Ten quantum particles joined as a tree with six leaves: bounds from springs

Ten distinguishable particles of mass 1 move in the one-dimensional continuum at zero total momentum. They are bonded along 1–2, 1–3, 1–5, 2–6, 2–9, 2–10, 3–4, 6–7, 6–8, and H = Σpᵢ²/2mᵢ + Σ_bonds v(r), with ħ = 1. Bound the ground-state energy E for v = ln r and v = r.

Bounds are rounded outwards (lower ones down, upper ones up), and the constants in their formulas in the safe direction. Percentages come from the printed numbers.

If the kinetic energy is at least Σap², with each p conjugate to its bond, then E is at least the sum of the lowest levels e(a) of ap² + v. The naive split divides each particle's 1/2m equally among its bonds. Any springs kr²/2 on the bonds give a split that wastes nothing: if their ground state has ⟨r²⟩ = (1/2)D on a bond, then a = kD²/2 and p = Σₗ⟨rₗ·r⟩pₗ/⟨r²⟩ (optimized Hall–Post). In the tables D, a and e are rounded down in turn, and sums count each bond of a row. For k = 1 the normal modes' z = ω² solve (z − 1)²(z⁷ − 16z⁶ + 98z⁵ − 290z⁴ + 430z³ − 304z² + 95z − 10) = 0, and are 0.210, 0.486, 0.687, 1, 1, 2.15, 3.14, 3.86, 5.46, so Σω = ΣD ≈ 11.5.
bonds | naive a | D | a
1–2 | 1/6 + 1/8 = 7/24 | 1.16756 | 0.68159
1–3 | 1/6 + 1/4 = 5/12 | 1.25275 | 0.78469
1–5 | 1/6 + 1/2 = 2/3 | 1.32252 | 0.87452
2–6 | 1/8 + 1/6 = 7/24 | 1.17610 | 0.69160
2–9, 2–10 | 1/8 + 1/2 = 5/8 | 1.30107 | 0.84639
3–4 | 1/4 + 1/2 = 3/4 | 1.35477 | 0.91770
6–7, 6–8 | 1/6 + 1/2 = 2/3 | 1.32498 | 0.87778

For v = ln r, scaling gives e(a) ≥ −0.529838 + (ln a)/2. The best springs obey k ∝ 1/D, solved by iteration (0.1 s) and rounded.
bond | naive e | e at k = 1 | tuned k | D | a | e
1–2 | −1.1460 | −0.72151 | 1 | 1.18316 | 0.69993 | −0.70823
1–3 | −0.9676 | −0.65108 | 0.89 | 1.33078 | 0.78808 | −0.64892
1–5 | −0.7326 | −0.59688 | 0.81 | 1.46151 | 0.86508 | −0.60231
2–6 | −1.1460 | −0.71422 | 0.99 | 1.19814 | 0.71059 | −0.70067
2–9 (×2) | −0.7649 | −0.61323 | 0.84 | 1.41312 | 0.83870 | −0.61779
3–4 | −0.6737 | −0.57279 | 0.77 | 1.53770 | 0.91034 | −0.57681
6–7 (×2) | −0.7326 | −0.59502 | 0.8 | 1.47489 | 0.87012 | −0.59941
Summing over bonds gives E ≥ −7.6609 (naive), −5.67298 (k = 1) and −5.67134 (tuned k). Parabolas α + 2.85 kr²/2 that touch v lie above it, so envelope theory gives Σα + (1/2)Σω ≤ −8.5161 + 5.3278 × √2.85, and E ≤ 0.4783. A Gaussian with variances sD has ⟨H⟩ ≤ 1.3320/s + 4.5 ln s − 4.2599, so E ≤ −5.2381 at s = 0.296. Write it as exp(−ρ²/4s). Any function of this hyperradius ρ sees at most −0.59200∇² + 9 ln ρ − 13.628 in 9 dimensions, the operator that reproduces those terms, so E ≤ −5.3173. On a tree, a product of two-body ground states has no cross terms, so E ≤ 9 e(1) ≤ −4.7685, as e(1) ≤ −0.529837.
Thus −5.67134 ≤ E ≤ −5.3173. Relative to ⟨T⟩ = 4.5, the three splits fall short by 52%, 7.9% and 7.9%, and the envelope misses by 129%. Tuning the springs closes under 1% of the gap left at k = 1.

For v = r, scaling gives e(a) ≥ 1.01879 a^(1/3). The best springs obey k ∝ 1/√D, solved by iteration (0.1 s) and rounded.
bond | naive e | e at k = 1 | tuned k | D | a | e
1–2 | 0.6756 | 0.89658 | 1 | 1.17363 | 0.68870 | 0.89969
1–3 | 0.7609 | 0.93968 | 0.96 | 1.27988 | 0.78628 | 0.94032
1–5 | 0.8899 | 0.97425 | 0.92 | 1.37580 | 0.87069 | 0.97283
2–6 | 0.6756 | 0.90095 | 1 | 1.18281 | 0.69951 | 0.90437
2–9 (×2) | 0.8710 | 0.96369 | 0.93 | 1.34652 | 0.84309 | 0.96244
3–4 | 0.9256 | 0.99003 | 0.91 | 1.41813 | 0.91504 | 0.98907
6–7 (×2) | 0.8899 | 0.97546 | 0.92 | 1.37910 | 0.87488 | 0.97439
Summing over bonds gives E ≥ 7.4494 (naive), 8.57979 (k = 1) and 8.57994 (tuned k). Parabolas α + 1.43 kr²/2 that touch v lie above it, so envelope theory gives Σα + (1/2)Σω ≤ 3.3399 + 5.5918 × √1.43, and E ≤ 10.0268. A Gaussian with variances sD has ⟨H⟩ ≤ 1.3980/s + 8.2466 √s, so E ≤ 8.6256 at s = 0.486. Functions of its hyperradius see at most −0.62134∇² + 2.8262 ρ in 9 dimensions, so E ≤ 8.6156. On a tree, a product of two-body ground states has no cross terms, so E ≤ 9 e(1) ≤ 9.1692, as e(1) ≤ 1.0188.
Thus 8.57994 ≤ E ≤ 8.6156. Relative to the best upper bound, the three splits fall short by 14%, 0.42% and 0.41%, and the envelope misses by 16%. Tuning the springs closes under 1% of the gap left at k = 1.